Density-matrix bounds for arsine (AsH₃) as its As–H bonds stretch, (8e, 7o)

The model geometry is C3v, with these bond lengths in Å: each As–H 1.52. Angle: H1–As–H2 92°. From there As–H1, As–H2 and As–H3 are set to r = 1.3, 1.52, 1.8, 2.2, 2.6, 3 and 3.8 Å, the pieces moving rigidly. At each point H is the Coulomb Hamiltonian of 8 electrons in the 7 natural orbitals of a ¹A′ CASSCF/cc-pVDZ solution, with 14 inner orbitals (10 a′, 4 a″) kept full. This finite model is defined by its integrals in double precision, and its lower bounds say nothing about the continuum.

Orbitals at 1.52 Å (Cs labels; main atomic weights):
1 (a′): on As; As 4s 79%, H 1s 15%
2 (a′): σ(As–H); As 4p 68%, H 1s 31%
3 (a′): σ(As–H1); As 4p 46%, H1 1s 36%
4 (a″): σ(As–H2, As–H3); H2/H3 1s 53%, As 4p 46%
5 (a′): σ*(As–H1); As 4p 53%, H1 1s 30%
6 (a″): σ*(As–H2, As–H3); As 4p 53%, H2/H3 1s 46%
7 (a′): σ*(As–H); H 1s 49%, As 4p 26%

E(r) is H's lowest singlet eigenvalue, in millihartree (mEh) from −2235.897 hartree. The correlation energy will mean its depth below the restricted Hartree–Fock solution of H that is reached from Φ, the closed-shell determinant of these orbitals with most weight in that state. How do the lower bounds hold up along this path, and do MP2 or coupled cluster fall below them?

Energy bounds are rounded outwards (lower ones down, upper ones up), and MP2, CCSD and CCSD(T) energies towards E. The bounds' gaps, and the percentages that follow, come from the printed numbers.

⟨H⟩ is linear in the one- and two-electron density matrices (the moments), so its minimum under conditions that every state obeys is a lower bound, here certified in interval arithmetic. The minimizing moments are called the optimum. With annihilators a, occupations n = a†a and their total N, ⟨B†B⟩ ≥ 0 for any linear combination B of monomials aa (D), a†a† (Q) or a†a (G). For aaa (T1) or a†aa (T2), the three-electron terms cancel in ⟨B†B + BB†⟩ ≥ 0. The moments are spin-invariant, and obey the sum rules ⟨X(N − 8)⟩ = ⟨XS_z⟩ = 0 for X = 1 or a†a.

Full CI gives the trial state Ψ (¹A′), which is numerically exact, so the gaps below are the lower bounds' own slack.
r | natural occupations | weight of Φ | correlation energy | E ≤
1.3 Å | 2.00 1.99 1.98 1.98 0.02 0.02 0.01 | 0.97 | 41.8 | 28.593
1.52 Å | 1.99 1.98 1.97 1.97 0.03 0.03 0.02 | 0.95 | 52.5 | −53.224
1.8 Å | 1.99 1.95 1.94 1.94 0.06 0.06 0.05 | 0.91 | 75.4 | −14.416
2.2 Å | 1.99 1.85 1.84 1.84 0.16 0.16 0.15 | 0.78 | 128 | 96.769
2.6 Å | 2.00 1.65 1.65 1.65 0.35 0.35 0.35 | 0.55 | 208 | 179.493
3 Å | 2.00 1.39 1.39 1.38 0.62 0.61 0.61 | 0.30 | 311 | 216.973
3.8 Å | 2.00 1.12 1.12 1.11 0.89 0.88 0.88 | 0.11 | 483 | 231.467

Lower bounds, with each gap as a share of the correlation energy:
r | DQ | DQG | DQG+T1 | DQG+T1+T2
1.3 Å | −21.8 (121%) | 22.58 (14%) | 26.615 (4.7%) | 28.558 (0.084%)
1.52 Å | −93.2 (76%) | −58.93 (11%) | −55.064 (3.5%) | −53.265 (0.078%)
1.8 Å | −84.6 (93%) | −20.56 (8.1%) | −16.48 (2.7%) | −14.485 (0.092%)
2.2 Å | −57.0 (120%) | 89.19 (5.9%) | 93.64 (2.4%) | 96.562 (0.16%)
2.6 Å | −123 (145%) | 168.71 (5.2%) | 175.11 (2.1%) | 178.993 (0.24%)
3 Å | −186 (130%) | 207.62 (3.0%) | 213.90 (0.99%) | 216.555 (0.13%)
3.8 Å | −266 (103%) | 229.815 (0.34%) | 231.246 (0.046%) | 231.431 (0.0075%)
mean seconds | 0.06 | 0.1 | 0.2 | 1.4

Next is the DQG optimum, uncertified. An eigenvalue is the least value of a condition's mean square over B with coefficients of norm 1 (– if above −10⁻⁵).
r | DQG gap | largest difference from Ψ's occupations | T1 eigenvalue | T2 eigenvalue | gap closed by T1
1.3 Å | 6.013 | 0.0042 | −0.0043 | −0.0064 | 67%
1.52 Å | 5.706 | 0.0057 | −0.0051 | −0.0066 | 68%
1.8 Å | 6.144 | 0.010 | −0.0070 | −0.011 | 66%
2.2 Å | 7.579 | 0.016 | −0.015 | −0.024 | 59%
2.6 Å | 10.783 | 0.015 | −0.029 | −0.048 | 59%
3 Å | 9.353 | 0.042 | −0.053 | −0.087 | 67%
3.8 Å | 1.652 | 0.044 | −0.074 | −0.13 | 87%

At 1.52 Å, Ψ has the leading weights |2222000⟩ 0.955, |2202200⟩ 0.0061, |2220020⟩ 0.0061 (digits are occupations of that point's natural orbitals, in order). The DQG optimum violates T1, for example on orbitals 2 [σ(As–H)], 3 [σ(As–H1)], 4 [σ(As–H2, As–H3)], 5 [σ*(As–H1)], 6 [σ*(As–H2, As–H3)] and 7 [σ*(As–H)]. Take B₁ = a₆↑a₃↑a₂↑, B₂ = a₅↑a₄↑a₂↑ and B₃ = a₇↑a₄↑a₂↑ (braces are anticommutators).
rounded mean of | Ψ | DQG
{B₁†, B₁} = n₂↑n₃↑n₆↑ + (1−n₂↑)(1−n₃↑)(1−n₆↑) = 1 − n₂↑ − n₃↑ − n₆↑ + n₂↑n₃↑ + n₂↑n₆↑ + n₃↑n₆↑ | 0.0102 | 0.0094
{B₂†, B₂} = n₂↑n₄↑n₅↑ + (1−n₂↑)(1−n₄↑)(1−n₅↑) | 0.0102 | 0.0094
{B₃†, B₃} = n₂↑n₄↑n₇↑ + (1−n₂↑)(1−n₄↑)(1−n₇↑) | 0.0044 | 0.0023
{B₁†, B₂} = [n₂↑ + (1−n₂↑)]a†₃↑a†₆↑a₅↑a₄↑ = a†₃↑a†₆↑a₅↑a₄↑ | 0.0041 | 0.0058
{B₁†, B₃} = [n₂↑ + (1−n₂↑)]a†₃↑a†₆↑a₇↑a₄↑ = a†₃↑a†₆↑a₇↑a₄↑ | 0.0029 | 0.0030
{B₂†, B₃} = [n₂↑n₄↑ − (1−n₂↑)(1−n₄↑)]a†₅↑a₇↑ = −(1 − n₂↑ − n₄↑)a†₅↑a₇↑ | −0.0029 | −0.0030
For B = B₁ − B₂ − 2B₃, the last column gives ⟨B†B + BB†⟩ = 0.0094 + 0.0094 + 4×0.0023 − 2×0.0058 − 4×0.0030 − 4×0.0030 = −0.0076, against 0.0066 in Ψ. Alone, this 3×3 block gives E ≥ −58.86, closing 1.2% of the gap.

That optimum also violates T2, for example on orbitals 1 [on As], 2 [σ(As–H)] and 7 [σ*(As–H)]. Take B₁ = a†₂↓a₇↑a₁↑ and B₂ = a†₁↓a₇↑a₁↑.
rounded mean of | Ψ | DQG
{B₁†, B₁} = n₁↑(1−n₂↓)n₇↑ + (1−n₁↑)n₂↓(1−n₇↑) = n₂↓ − n₁↑n₂↓ + n₁↑n₇↑ − n₂↓n₇↑ | 0.0056 | 0.0067
{B₂†, B₂} = n₁↑(1−n₁↓)n₇↑ + (1−n₁↑)n₁↓(1−n₇↑) | 0.0011 | 0.0010
{B₁†, B₂} = −[n₁↑n₇↑ − (1−n₁↑)(1−n₇↑)]a†₁↓a₂↓ = (1 − n₁↑ − n₇↑)a†₁↓a₂↓ | 0.0020 | 0.0033
In the last column the cross term's size exceeds the Cauchy–Schwarz limit √(0.0067×0.0010) = 0.0026. For B = B₁ − 2B₂, ⟨B†B + BB†⟩ = 0.0067 + 4×0.0010 − 4×0.0033 = −0.0025, against 0.0020 in Ψ. Alone, this 2×2 block gives E ≥ −58.90, closing 0.5% of the gap.

At 2.6 Å, where the DQG gap is largest in mEh, Ψ has the leading weights |2222000⟩ 0.553, |2121110⟩ 0.068, |2211101⟩ 0.068. The DQG optimum violates T1, for example on orbitals 2 [σ(As–H1)], 5 [σ*(As–H)] and 6 [σ*(As–H1)]. Take B₁ = a₅↓a₅↑a₂↑ and B₂ = a₆↓a₆↑a₂↑.
rounded mean of | Ψ | DQG
{B₁†, B₁} = n₂↑n₅↑n₅↓ + (1−n₂↑)(1−n₅↑)(1−n₅↓) = 1 − n₂↑ − n₅↑ − n₅↓ + n₂↑n₅↑ + n₂↑n₅↓ + n₅↑n₅↓ | 0.139 | 0.147
{B₂†, B₂} = n₂↑n₆↑n₆↓ + (1−n₂↑)(1−n₆↑)(1−n₆↓) | 0.026 | 0.001
{B₁†, B₂} = [n₂↑ + (1−n₂↑)]a†₅↑a†₅↓a₆↓a₆↑ = a†₅↑a†₅↓a₆↓a₆↑ | 0.037 | 0.044
In the last column the cross term's size exceeds the Cauchy–Schwarz limit √(0.147×0.001) = 0.012. For B = B₁ − 3B₂, ⟨B†B + BB†⟩ = 0.147 + 9×0.001 − 6×0.044 = −0.108, against 0.151 in Ψ. Alone, this 2×2 block gives E ≥ 168.80, closing 0.8% of the gap.

That optimum also violates T2, for example on orbitals 2 [σ(As–H1)], 5 [σ*(As–H)], 6 [σ*(As–H1)] and 7 [σ*(As–H2, As–H3)]. Take B₁ = a†₆↓a₅↑a₂↓, B₂ = a†₇↓a₇↑a₂↓ and B₃ = a†₅↓a₆↑a₂↓.
rounded mean of | Ψ | DQG
{B₁†, B₁} = n₂↓n₅↑(1−n₆↓) + (1−n₂↓)(1−n₅↑)n₆↓ = n₆↓ + n₂↓n₅↑ − n₂↓n₆↓ − n₅↑n₆↓ | 0.166 | 0.175
{B₂†, B₂} = n₂↓n₇↑(1−n₇↓) + (1−n₂↓)(1−n₇↑)n₇↓ | 0.082 | 0.081
{B₃†, B₃} = n₂↓(1−n₅↓)n₆↑ + (1−n₂↓)n₅↓(1−n₆↑) | 0.035 | 0.011
{B₁†, B₂} = [n₂↓ + (1−n₂↓)]a†₅↑a†₇↓a₇↑a₆↓ = a†₅↑a†₇↓a₇↑a₆↓ | 0.025 | 0.025
{B₁†, B₃} = −[n₂↓ + (1−n₂↓)]a†₅↑a†₅↓a₆↓a₆↑ = −a†₅↑a†₅↓a₆↓a₆↑ | −0.037 | −0.044
{B₂†, B₃} = [n₂↓ + (1−n₂↓)]a†₅↓a†₇↑a₇↓a₆↑ = a†₅↓a†₇↑a₇↓a₆↑ | 0.025 | 0.025
For B = B₁ − B₂ + 3B₃, the last column gives ⟨B†B + BB†⟩ = 0.175 + 0.081 + 9×0.011 − 2×0.025 − 6×0.044 − 6×0.025 = −0.109, against 0.141 in Ψ. Alone, this 3×3 block gives E ≥ 168.77, closing 0.6% of the gap.

At 3.8 Å, Ψ has the leading weights |2222000⟩ 0.106, |2121110⟩ 0.096, |2211101⟩ 0.096. The DQG optimum violates T2, for example on orbitals 2 [σ(As–H1)], 5 [σ*(As–H)], 6 [σ*(As–H1)] and 7 [σ*(As–H2, As–H3)]. Take B₁ = a†₆↓a₅↑a₂↓, B₂ = a†₇↓a₇↑a₂↓ and B₃ = a†₅↓a₆↑a₂↓.
rounded mean of | Ψ | DQG
{B₁†, B₁} = n₂↓n₅↑(1−n₆↓) + (1−n₂↓)(1−n₅↑)n₆↓ = n₆↓ + n₂↓n₅↑ − n₂↓n₆↓ − n₅↑n₆↓ | 0.379 | 0.298
{B₂†, B₂} = n₂↓n₇↑(1−n₇↓) + (1−n₂↓)(1−n₇↑)n₇↓ | 0.214 | 0.136
{B₃†, B₃} = n₂↓(1−n₅↓)n₆↑ + (1−n₂↓)n₅↓(1−n₆↑) | 0.052 | 0.014
{B₁†, B₂} = [n₂↓ + (1−n₂↓)]a†₅↑a†₇↓a₇↑a₆↓ = a†₅↑a†₇↓a₇↑a₆↓ | 0.003 | 0.055
{B₁†, B₃} = −[n₂↓ + (1−n₂↓)]a†₅↑a†₅↓a₆↓a₆↑ = −a†₅↑a†₅↓a₆↓a₆↑ | −0.004 | −0.081
{B₂†, B₃} = [n₂↓ + (1−n₂↓)]a†₅↓a†₇↑a₇↓a₆↑ = a†₅↓a†₇↑a₇↓a₆↑ | 0.003 | 0.055
For B = B₁ − B₂ + 2B₃, the last column gives ⟨B†B + BB†⟩ = 0.298 + 0.136 + 4×0.014 − 2×0.055 − 4×0.081 − 4×0.055 = −0.164, against 0.767 in Ψ. Alone, this 3×3 block, the better of two tried, gives E ≥ 229.880, closing 3.9% of the gap.

MP2, CCSD (iterated from the CISD amplitudes) and CCSD(T) are floating-point values for the same H, on the restricted Hartree–Fock solution that Φ relaxes to. A value below a lower bound is marked with the first rung that shows it. A – means that the method was not run, the reference being too poor, or did not converge. Unmarked values lie above E.
r | HOMO–LUMO gap (hartree) | MP2 | CCSD | CCSD(T)
1.3 Å | 0.79 | 41.4 | 28.716 | 28.628
1.52 Å | 0.71 | −34.9 | −53.094 | −53.189
1.8 Å | 0.59 | 15.1 | −14.244 | −14.382
2.2 Å | 0.45 | 153.0 | 96.807 | 96.52 < DQG+T1+T2
2.6 Å | 0.35 | 276.0 | 173.0 < DQG+T1 | 172.3 < DQG+T1
3 Å | 0.27 | 357.7 | 135.9 < DQG | 133.0 < DQG
3.8 Å | 0.13 | 445.9 | – | –
CCSD(T) is below this H's exact energy at 2.2 Å, 2.6 Å and 3 Å, at 3 Å by at least 216.555 − 133.0 = 83.555 mEh (27% of the correlation energy). CCSD is below this H's exact energy at 2.6 Å and 3 Å, at 3 Å by at least 216.555 − 135.9 = 80.655 mEh (26% of the correlation energy).

One point's lower bound and another's upper bound enclose E(3.8 Å) − E(1.52 Å), which the trial energies put at 284.691.
conditions | at least | at most | width over that
DQG | 229.815 − (−53.224) = 283.039 | 231.467 − (−58.93) = 290.397 | 2.6%
DQG+T1 | 231.246 − (−53.224) = 284.47 | 231.467 − (−55.064) = 286.531 | 0.72%
DQG+T1+T2 | 231.431 − (−53.224) = 284.655 | 231.467 − (−53.265) = 284.732 | 0.027%
DQG proves that 1.52 Å is the lowest of these points in this orbital space, whereas DQ cannot rule out 1.8 Å, 2.2 Å, 2.6 Å, 3 Å or 3.8 Å.